The scattering parameter of the tail 1/r⁶ − 1/r¹² outside a hard core in four dimensions, ℓ = 0, bounded by its Born series

In the continuum in four dimensions, H = −∇² + g v(r) (ħ = 1, mass ½), with v(r) = 1/r⁶ − 1/r¹² outside a hard core at r = 1, where the wavefunction vanishes. At zero energy and ℓ = 0 the radial function R approaches 1 − a/r². How tightly do N Born terms confine a at g = −28 and g = 1200, and what changes with v divided by r²?

Bounds are rounded outwards (lower ones down, upper ones up), as is the limit on the eigenvalues x, but coefficients in formulas go to the nearest. Percentages, except shares of μ, come from the printed numbers.

Expand r²R = Σ(−g)ⁿfₙ from the free solution f₀ = r² − 1. Later orders are bounded and solve −fₙ₊₁″ + fₙ₊₁′/r = v fₙ with fₙ₊₁(1) = 0. Then a = 1 + m₀g − m₁g² + m₂g³ − …, with mₙ = fₙ₊₁(∞).

v f₀ = 1/r⁴ − 1/r⁶ − 1/r¹⁰ + 1/r¹²
f₁ = 19/240 − 1/(8r²) + 1/(24r⁴) + 1/(80r⁸) − 1/(120r¹⁰)
m₀ = 19/240 ≈ 0.07916667
v f₁ = 19/(240r⁶) − 1/(8r⁸) + 1/(24r¹⁰) − 19/(240r¹²) + 11/(80r¹⁴) − 1/(20r¹⁶) − 1/(80r²⁰) + 1/(120r²²)
f₂ = 839/739200 − 19/(5760r⁴) + 1/(384r⁶) − 1/(1920r⁸) + 19/(28800r¹⁰) − 11/(13440r¹²) + 1/(4480r¹⁴) + 1/(28800r¹⁸) − 1/(52800r²⁰)
m₁ = 839/739200 ≈ 0.001135011
m₂ ≈ 0.00002276290, m₃ ≈ 4.764181×10⁻⁷, m₄ ≈ 1.005299×10⁻⁸, m₅ ≈ 2.125019×10⁻¹⁰, m₆ ≈ 4.493663×10⁻¹²

These are moments of a positive measure μ on the eigenvalues x of the Birman–Schwinger kernel K = √v (−∇²)⁻¹ √v, and a − 1 = ∫ g dμ/(1 + gx). Here Tr K = 1/30 ≈ 0.033333 and Tr K² = 53/110880 ≈ 0.00047799, which exceeds each x², so 0 < x < 1/45. For g > −45, Jensen's inequality for dμ shows that 1 + (19g/240)/(1 + 839g/58520) is below a for repulsion and above it for attraction. For x dμ it gives a ≤ 1 + 19g/240 − (839g²/739200)/(1 + 0.0200552g). For (1 − 45x)dμ, whose mean is (m₁ − 45m₂)/(m₀ − 45m₁) = 6807/1727648, it gives a ≥ 1 + 0.0341452g/(1 + 6807g/1727648) + 0.0450215g/(1 + g/45). With m₀m₂ − m₁² ≈ 5.1381×10⁻⁷, m₀m₃ − m₁m₂ ≈ 1.1880×10⁻⁸ and m₁m₃ − m₂² ≈ 2.2590×10⁻¹¹, the two-point Gauss rule sharpens the first formula to 1 + (19g/240 + 0.000695466g²)/(1 + 0.0231218g + 0.0000439656g²). Decimals are shown rounded, while these formulas, the Born sums and the bounds use unrounded ones. The tables use such rules for N moments, fixing nodes at the ends of the range as needed (Radau, Lobatto), and gaps are relative to a − 1 as found by direct integration.

At g = −28 the sector has no bound state, since 28 < 45:
N | Born sum | lower | upper | gap
1 | −1.217 | −4.87 | −1.21 | 85%
2 | −2.107 | −3.58 | −2.70 | 20%
3 | −2.606 | −3.412 | −3.246 | 3.8%
4 | −2.899 | −3.358 | −3.3182 | 0.92%
5 | −3.072 | −3.3286 | −3.32293 | 0.13%
6 | −3.174 | −3.32341 | −3.3231208 | 0.0067%
Direct integration (uncertified) gives −3.3231264, so the four-term sum misses by 9.8% and the Gauss rule by 0.11%.

At g = 1200 the series diverges, its radius being below m₀/m₁ ≈ 69.75:
N | Born sum | lower | upper | gap
1 | 96.00 | 4.4 | 96.0 | 561%
2 | −1538 | 6.2 | 37.0 | 189%
3 | 37800 | 10.1 | 30.8 | 127%
4 | −950100 | 12.9 | 27.0 | 86%
5 | 2.406×10⁷ | 13.3 | 19.8 | 40%
6 | −6.105×10⁸ | 16.41 | 19.6 | 20%
7 | 1.549×10¹⁰ | 16.48 | 17.66 | 7.2%
Direct integration (uncertified) gives 17.32, so the upper bound has 69% of the slack at N = 4.

With v divided by r²:
v f₀ = 1/r⁶ − 1/r⁸ − 1/r¹² + 1/r¹⁴
f₁ = 31/1680 − 1/(24r⁴) + 1/(48r⁶) + 1/(120r¹⁰) − 1/(168r¹²)
m₀ = 31/1680 ≈ 0.01845238
v f₁ = 31/(1680r⁸) − 1/(24r¹²) + 1/(420r¹⁴) + 1/(20r¹⁸) − 3/(112r²⁰) − 1/(120r²⁴) + 1/(168r²⁶)
f₂ = 11651/80720640 − 31/(80640r⁶) + 1/(2880r¹⁰) − 1/(70560r¹²) − 1/(5760r¹⁶) + 1/(13440r¹⁸) + 1/(63360r²²) − 1/(104832r²⁴)
m₁ = 11651/80720640 ≈ 0.0001443373
m₂ ≈ 1.381376×10⁻⁶, m₃ ≈ 1.357582×10⁻⁸
Now Tr K = 5/336 ≈ 0.014881 and Tr K² = 757/7338240 ≈ 0.00010316, so 0 < x < 1/98. For g > −98, 1 + 0.00541062g/(1 + 0.00208075g) + 0.0130418g/(1 + g/98) ≤ a ≤ 1 + 31g/1680 − 0.000144337g²/(1 + 0.00957047g). At g = −28 that is 0.32789 ≤ a ≤ 0.32875, around the integrated 0.3283143, a gap of 0.13% instead of 3.8%. The Gauss rule 1 + (31g/1680 + 0.0000582491g²)/(1 + 0.0109789g + 0.0000110167g²) gives a ≤ 0.3283227. Numerically, the largest x is 1/101.1 instead of 1/47.28, and its share of μ 76% instead of 63%.